A spin glass with unequal bonds on the three-leg ladder, repeating every 24 sites

The infinite three-leg ladder consists of the integer points (x, y) with y = 0, 2 (type A) or 1 (type B), with metric R² = x² + y². Spins σ = ±1 have H = −Σ J σσ′, with bonds on the pairs at R² = 1. The couplings have period (8,0). A cell's sites are a (0,0), b (1,0), c (2,0), d (3,0), e (4,0), f (5,0), g (6,0), h (7,0), i (0,1), j (1,1), k (2,1), l (3,1), m (4,1), n (5,1), o (6,1), p (7,1), q (0,2), r (1,2), s (2,2), t (3,2), u (4,2), v (5,2), w (6,2), x (7,2). Two letters name a bond, which may cross into the next cell. Unless listed, J = 1.

Sample 1: J = −1 on em, ks, ow, tu; J = 2 on de, dl, hp, op, qr, qx; J = −3 on wx; J = 3 on cd, fg, fn, ij, jk, kl, lm, mu, nv, st, vw.
Sample 2: J = −1 on bc, de, lm, ow, rs, st; J = 2 on ah, dl, fn, iq, ks, nv, wx; J = −3 on em, fg, hp, ij, op; J = 3 on ai, jk.
Sample 3: J = −1 on cd, de; J = −2 on ab; J = 2 on ai, jr, nv, qx, st; J = −3 on lt, qr; J = 3 on ck, dl, ef, fn, gh, hp, jk, kl, op, rs, uv.
Sample 4: J = −1 on ah, op, ow, px, st, uv; J = 2 on ai, de, gh, lm, no, nv, tu, vw; J = 3 on go, ij, iq, kl.

Bound each sample's ground-state energy per cell, E₀, over all configurations of the infinite lattice.

Per cell, E = −S + 2W, where S is the sum of the strengths |J|, and W is that sum over the broken (positive) terms. A loop with a negative product of J is frustrated: it must break a bond. If such loops are weighted so that those through each term add to at most its strength, their total weight is at most W. Those tried here repeat no letter, and loops must close in the infinite lattice.

Sample 1 has S = 70. Its shortest candidates have 4 terms (deml, efnm, jksr, klts, lmut, nowv), and the best weights give W ≥ 4. Breaking em, jr, lt, no in every cell would pay for these, but gives fgowvn no break. Allowing up to 6, 8 terms (16, 38 candidates) gives 5, 6.
The certificate puts weight 1 on efnm, jksr, lmut, fgowvn, fghpxwvn, iponvwxq. So E₀ ≥ −70 + 2·6 = −58.
Setting σ = +1 only on s, t, w breaks em, lt, rs, vw, so W = 6 and E₀ = −58. The shortest loops proved 67% of W. A ground state can break terms with spare strength only at zero density, and here these are ab, ah, ai, bc, bj, cd, ck, de, dl, fg, hp, ij, jk, kl, lm, mu, op, qr, qx, st, uv, wx.

Sample 2 has S = 61. Its shortest candidates have 4 terms (abji, ahpi, bckj, deml, efnm, fgon, ijrq, jksr, klts, lmut, nowv), and the best weights give W ≥ 7. Breaking bj, ef, ip, jr, kl, lm, no in every cell would pay for these, but gives ahpxqi no break. Allowing up to 6 terms (22 candidates) gives 8.
The certificate puts weight 1 on abji, ahpi, deml, efnm, fgon, jksr, klts, ahpxqi. So E₀ ≥ −61 + 2·8 = −45.
Setting σ = −1 only on a, b, e, g, h, i, o, q, r breaks bj, ef, ip, jr, lm, no, qx, st, so W = 8 and E₀ = −45. The shortest loops proved 88% of W. Strength is spare on bc, cd, ck, dl, em, fg, gh, hp, ij, iq, jk, mu, nv, op, ow, qr, tu, uv, vw, wx.

Sample 3 has S = 72. Its shortest candidates have 4 terms (abji, cdlk, deml, ijrq, klts, lmut), and the best weights give W ≥ 4. Breaking cd, ij, ks, lm in every cell would pay for these, but gives jkltsr no break. Allowing up to 6 terms (14 candidates) gives 5.
The certificate puts weight 1 on cdlk, ijrq, klts, lmut, jkltsr. So E₀ ≥ −72 + 2·5 = −62.
Setting σ = +1 only on b, c, d, j, k, l, r, s breaks cd, ij, lm, st, so W = 5 and E₀ = −62. The shortest loops proved 80% of W.

Sample 4 has S = 56. Its shortest candidates have 4 terms (ahpi, ghpo, ipxq, klts, mnvu, nowv, opxw), and the best weights give W ≥ 5.
The certificate puts weight 1 on ghpo, ipxq, klts, mnvu, nowv. So E₀ ≥ −56 + 2·5 = −46.
Setting σ = +1 only on p, and reversing all spins with each step of (8,0), breaks hp, ow, qx, st, uv, so W = 5 and E₀ = −46.

All this took 0.2 s, with the cell's loops already listed.